Density-matrix bounds for trans-1,2-diaminoethylene (H₂NCHCHNH₂) as it twists about C1–N1, (6e, 6o)

The model geometry is Ci, with these bond lengths in Å: C1–N1, C2–N2 1.40; C1–C2 1.33; C1–H1, C2–H4 1.08; N1–H2, N2–H5 1.01; N1–H3, N2–H6 1.01. Angles: C2–C1–N1 125°, H1–C1–N1 114°, H2–N1–C1 112°, H3–N1–C1 113°. Dihedrals: C2–C1–N1–H2 −15°, H3–N1–C1–C2 −141°, H4–C2–C1–N1 4°, N2–C2–C1–N1 180°, H1–C1–N1–H2 about 169°. From there the two halves turn rigidly about C1–N1, until the dihedral C2–C1–N1–H2 is θ = 0°, 30°, 60°, 90°, 120°, 150° and 180°. At each point H is the Coulomb Hamiltonian of 6 electrons in the 6 natural orbitals of a singlet CASSCF/6-31G solution, with 13 inner orbitals kept full. This finite model is defined by its integrals in double precision, and its lower bounds say nothing about the continuum.

Orbitals at 0° (main atomic weights):
1: σ(C1–N1); N1 2p 49%, C1 2p 30%
2: σ(N2–H5); N2 2p 52%, H5 1s 37%
3: π(C1–C2); C1 2p 49%, C2 2p 45%
4: π*(C1–C2); C2 2p 46%, C1 2p 46%
5: σ*(N2–H5); H5 1s 57%, N2 2p 28%
6: σ*(C1–N1); C1 2p 34%, N1 2p 30%, C1 2s 20%

E(θ) is H's lowest singlet eigenvalue, in millihartree (mEh) from −188.004 hartree. The correlation energy will mean its depth below the restricted Hartree–Fock solution of H that is reached from Φ, the closed-shell determinant of these orbitals with most weight in that state. How do the lower bounds hold up along this path, and do MP2 or coupled cluster fall below them?

Energy bounds are rounded outwards (lower ones down, upper ones up), and MP2, CCSD and CCSD(T) energies towards E. The bounds' gaps, and the percentages that follow, come from the printed numbers.

⟨H⟩ is linear in the one- and two-electron density matrices (the moments), so its minimum under conditions that every state obeys is a lower bound, here certified in interval arithmetic. The minimizing moments are called the optimum. With annihilators a, occupations n = a†a and their total N, ⟨B†B⟩ ≥ 0 for any linear combination B of monomials aa (D), a†a† (Q) or a†a (G). For aaa (T1) or a†aa (T2), the three-electron terms cancel in ⟨B†B + BB†⟩ ≥ 0. The moments are spin-invariant, and obey the sum rules ⟨X(N − 6)⟩ = ⟨XS_z⟩ = 0 for X = 1 or a†a.

Full CI gives the trial state Ψ, which is numerically exact, so the gaps below are the lower bounds' own slack.
θ | natural occupations | weight of Φ | correlation energy | E ≤
0° | 1.98 1.98 1.91 0.09 0.02 0.02 | 0.94 | 65.8 | −65.947
30° | 1.98 1.98 1.91 0.09 0.02 0.02 | 0.94 | 66.3 | −64.736
60° | 1.98 1.98 1.91 0.09 0.02 0.02 | 0.94 | 66.7 | −63.228
90° | 1.98 1.98 1.91 0.09 0.02 0.02 | 0.94 | 66.5 | −63.905
120° | 1.98 1.98 1.91 0.09 0.02 0.02 | 0.94 | 66.0 | −64.765
150° | 1.98 1.98 1.91 0.09 0.02 0.02 | 0.94 | 65.8 | −63.739
180° | 1.98 1.98 1.91 0.09 0.02 0.02 | 0.94 | 66.1 | −62.958

Lower bounds, with each gap as a share of the correlation energy:
θ | DQ | DQG | DQG+T1 | DQG+T1+T2
0° | −112.2 (70%) | −67.586 (2.5%) | −66.085 (0.21%) | −65.959 (0.018%)
30° | −112.6 (72%) | −66.467 (2.6%) | −64.889 (0.23%) | −64.750 (0.021%)
60° | −111.9 (73%) | −65.007 (2.7%) | −63.390 (0.24%) | −63.244 (0.024%)
90° | −111.8 (72%) | −65.652 (2.6%) | −64.060 (0.23%) | −63.921 (0.024%)
120° | −111.1 (70%) | −66.432 (2.5%) | −64.905 (0.21%) | −64.778 (0.020%)
150° | −109.2 (69%) | −65.360 (2.5%) | −63.872 (0.20%) | −63.751 (0.018%)
180° | −109.4 (70%) | −64.622 (2.5%) | −63.099 (0.21%) | −62.971 (0.020%)
mean seconds | 0.09 | 0.2 | 0.3 | 1.8

Next is the DQG optimum, uncertified. An eigenvalue is the least value of a condition's mean square over B with coefficients of norm 1 (– if above −10⁻⁵).
θ | DQG gap | largest difference from Ψ's occupations | T1 eigenvalue | T2 eigenvalue | gap closed by T1
0° | 1.639 | 0.0012 | −0.0061 | −0.013 | 92%
30° | 1.731 | 0.0012 | −0.0058 | −0.013 | 91%
60° | 1.779 | 0.0013 | −0.0054 | −0.012 | 91%
90° | 1.747 | 0.0012 | −0.0056 | −0.013 | 91%
120° | 1.667 | 0.0012 | −0.0057 | −0.013 | 92%
150° | 1.621 | 0.0011 | −0.0054 | −0.012 | 92%
180° | 1.664 | 0.0012 | −0.0052 | −0.012 | 92%

At 0°, Ψ has the leading weights |222000⟩ 0.941, |220200⟩ 0.041, |202020⟩ 0.0085 (digits are occupations of that point's natural orbitals, in order). The DQG optimum violates T1, for example on orbitals 1 [σ(C1–N1)], 2 [σ(N2–H5)] and 5 [σ*(N2–H5)]. Take B₁ = a₂↓a₂↑a₁↑ and B₂ = a₅↓a₅↑a₁↑ (braces are anticommutators).
rounded mean of | Ψ | DQG
{B₁†, B₁} = n₁↑n₂↑n₂↓ + (1−n₁↑)(1−n₂↑)(1−n₂↓) = 1 − n₁↑ − n₂↑ − n₂↓ + n₁↑n₂↑ + n₁↑n₂↓ + n₂↑n₂↓ | 0.982 | 0.997
{B₂†, B₂} = n₁↑n₅↑n₅↓ + (1−n₁↑)(1−n₅↑)(1−n₅↓) | 0.017 | 0.003
{B₁†, B₂} = [n₁↑ + (1−n₁↑)]a†₂↑a†₂↓a₅↓a₅↑ = a†₂↑a†₂↓a₅↓a₅↑ | −0.094 | −0.094
In the last column the cross term's size exceeds the Cauchy–Schwarz limit √(0.997×0.003) = 0.055. For B = B₁ + 8B₂, ⟨B†B + BB†⟩ = 0.997 + 64×0.003 − 16×0.094 = −0.315, against 0.566 in Ψ. Alone, this 2×2 block gains next to nothing.

That optimum also violates T2, for example on orbitals 1 [σ(C1–N1)], 2 [σ(N2–H5)] and 5 [σ*(N2–H5)]. Take B₁ = a†₅↓a₂↑a₁↑ and B₂ = a†₂↓a₅↑a₁↑.
rounded mean of | Ψ | DQG
{B₁†, B₁} = n₁↑n₂↑(1−n₅↓) + (1−n₁↑)(1−n₂↑)n₅↓ = n₅↓ + n₁↑n₂↑ − n₁↑n₅↓ − n₂↑n₅↓ | 0.982 | 0.997
{B₂†, B₂} = n₁↑(1−n₂↓)n₅↑ + (1−n₁↑)n₂↓(1−n₅↑) | 0.017 | 0.003
{B₁†, B₂} = −[n₁↑ + (1−n₁↑)]a†₂↑a†₂↓a₅↓a₅↑ = −a†₂↑a†₂↓a₅↓a₅↑ | 0.094 | 0.094
In the last column the cross term's size exceeds the Cauchy–Schwarz limit √(0.997×0.003) = 0.055. For B = B₁ − 8B₂, ⟨B†B + BB†⟩ = 0.997 + 64×0.003 − 16×0.094 = −0.315, against 0.566 in Ψ. Alone, this 2×2 block gains next to nothing.

At 60°, where the DQG gap is largest in mEh, Ψ has the leading weights |222000⟩ 0.940, |220200⟩ 0.042, |202020⟩ 0.0084. The DQG optimum violates T1, for example on orbitals 1 [σ(C1–N1)], 2 [σ(N2–H5)] and 5 [σ*(N2–H5)]. Take B₁ = a₂↓a₂↑a₁↑ and B₂ = a₅↓a₅↑a₁↑.
rounded mean of | Ψ | DQG
{B₁†, B₁} = n₁↑n₂↑n₂↓ + (1−n₁↑)(1−n₂↑)(1−n₂↓) = 1 − n₁↑ − n₂↑ − n₂↓ + n₁↑n₂↑ + n₁↑n₂↓ + n₂↑n₂↓ | 0.982 | 0.996
{B₂†, B₂} = n₁↑n₅↑n₅↓ + (1−n₁↑)(1−n₅↑)(1−n₅↓) | 0.017 | 0.004
{B₁†, B₂} = [n₁↑ + (1−n₁↑)]a†₂↑a†₂↓a₅↓a₅↑ = a†₂↑a†₂↓a₅↓a₅↑ | −0.094 | −0.094
In the last column the cross term's size exceeds the Cauchy–Schwarz limit √(0.996×0.004) = 0.063. For B = B₁ + 8B₂, ⟨B†B + BB†⟩ = 0.996 + 64×0.004 − 16×0.094 = −0.252, against 0.566 in Ψ. Alone, this 2×2 block gains next to nothing.

That optimum also violates T2, for example on orbitals 1 [σ(C1–N1)], 2 [σ(N2–H5)] and 5 [σ*(N2–H5)]. Take B₁ = a†₅↓a₂↑a₁↑ and B₂ = a†₂↓a₅↑a₁↑.
rounded mean of | Ψ | DQG
{B₁†, B₁} = n₁↑n₂↑(1−n₅↓) + (1−n₁↑)(1−n₂↑)n₅↓ = n₅↓ + n₁↑n₂↑ − n₁↑n₅↓ − n₂↑n₅↓ | 0.982 | 0.996
{B₂†, B₂} = n₁↑(1−n₂↓)n₅↑ + (1−n₁↑)n₂↓(1−n₅↑) | 0.017 | 0.004
{B₁†, B₂} = −[n₁↑ + (1−n₁↑)]a†₂↑a†₂↓a₅↓a₅↑ = −a†₂↑a†₂↓a₅↓a₅↑ | 0.094 | 0.094
In the last column the cross term's size exceeds the Cauchy–Schwarz limit √(0.996×0.004) = 0.063. For B = B₁ − 8B₂, ⟨B†B + BB†⟩ = 0.996 + 64×0.004 − 16×0.094 = −0.252, against 0.566 in Ψ. Alone, this 2×2 block gains next to nothing.

At 180°, Ψ has the leading weights |222000⟩ 0.940, |220200⟩ 0.042, |202020⟩ 0.0085. The DQG optimum violates T1, for example on orbitals 1 [σ(C1–N1)], 2 [σ(N2–H5)] and 5 [σ*(N2–H5)]. Take B₁ = a₂↓a₂↑a₁↑ and B₂ = a₅↓a₅↑a₁↑.
rounded mean of | Ψ | DQG
{B₁†, B₁} = n₁↑n₂↑n₂↓ + (1−n₁↑)(1−n₂↑)(1−n₂↓) = 1 − n₁↑ − n₂↑ − n₂↓ + n₁↑n₂↑ + n₁↑n₂↓ + n₂↑n₂↓ | 0.982 | 0.996
{B₂†, B₂} = n₁↑n₅↑n₅↓ + (1−n₁↑)(1−n₅↑)(1−n₅↓) | 0.017 | 0.004
{B₁†, B₂} = [n₁↑ + (1−n₁↑)]a†₂↑a†₂↓a₅↓a₅↑ = a†₂↑a†₂↓a₅↓a₅↑ | −0.094 | −0.094
In the last column the cross term's size exceeds the Cauchy–Schwarz limit √(0.996×0.004) = 0.063. For B = B₁ + 8B₂, ⟨B†B + BB†⟩ = 0.996 + 64×0.004 − 16×0.094 = −0.252, against 0.566 in Ψ. Alone, this 2×2 block gains next to nothing.

MP2, CCSD (iterated from the CISD amplitudes) and CCSD(T) are floating-point values for the same H, on the restricted Hartree–Fock solution that Φ relaxes to.
θ | HOMO–LUMO gap (hartree) | MP2 | CCSD | CCSD(T)
0° | 0.62 | −41.3 | −65.918 | −65.932
30° | 0.62 | −40.0 | −64.702 | −64.719
60° | 0.62 | −38.3 | −63.191 | −63.210
90° | 0.62 | −39.1 | −63.872 | −63.889
120° | 0.62 | −40.1 | −64.737 | −64.751
150° | 0.62 | −39.0 | −63.712 | −63.725
180° | 0.62 | −38.2 | −62.928 | −62.942
All the values shown lie above the upper bounds, and so above E.

One point's lower bound and another's upper bound enclose E(180°) − E(0°), which the trial energies put at 2.989.
conditions | at least | at most | width over that
DQG | −64.622 − (−65.947) = 1.325 | −62.958 − (−67.586) = 4.628 | 111%
DQG+T1 | −63.099 − (−65.947) = 2.848 | −62.958 − (−66.085) = 3.127 | 9.3%
DQG+T1+T2 | −62.971 − (−65.947) = 2.976 | −62.958 − (−65.959) = 3.001 | 0.84%
DQG+T1 proves that 0° is the lowest of these points in this orbital space, whereas DQG cannot rule out 30° or 120°.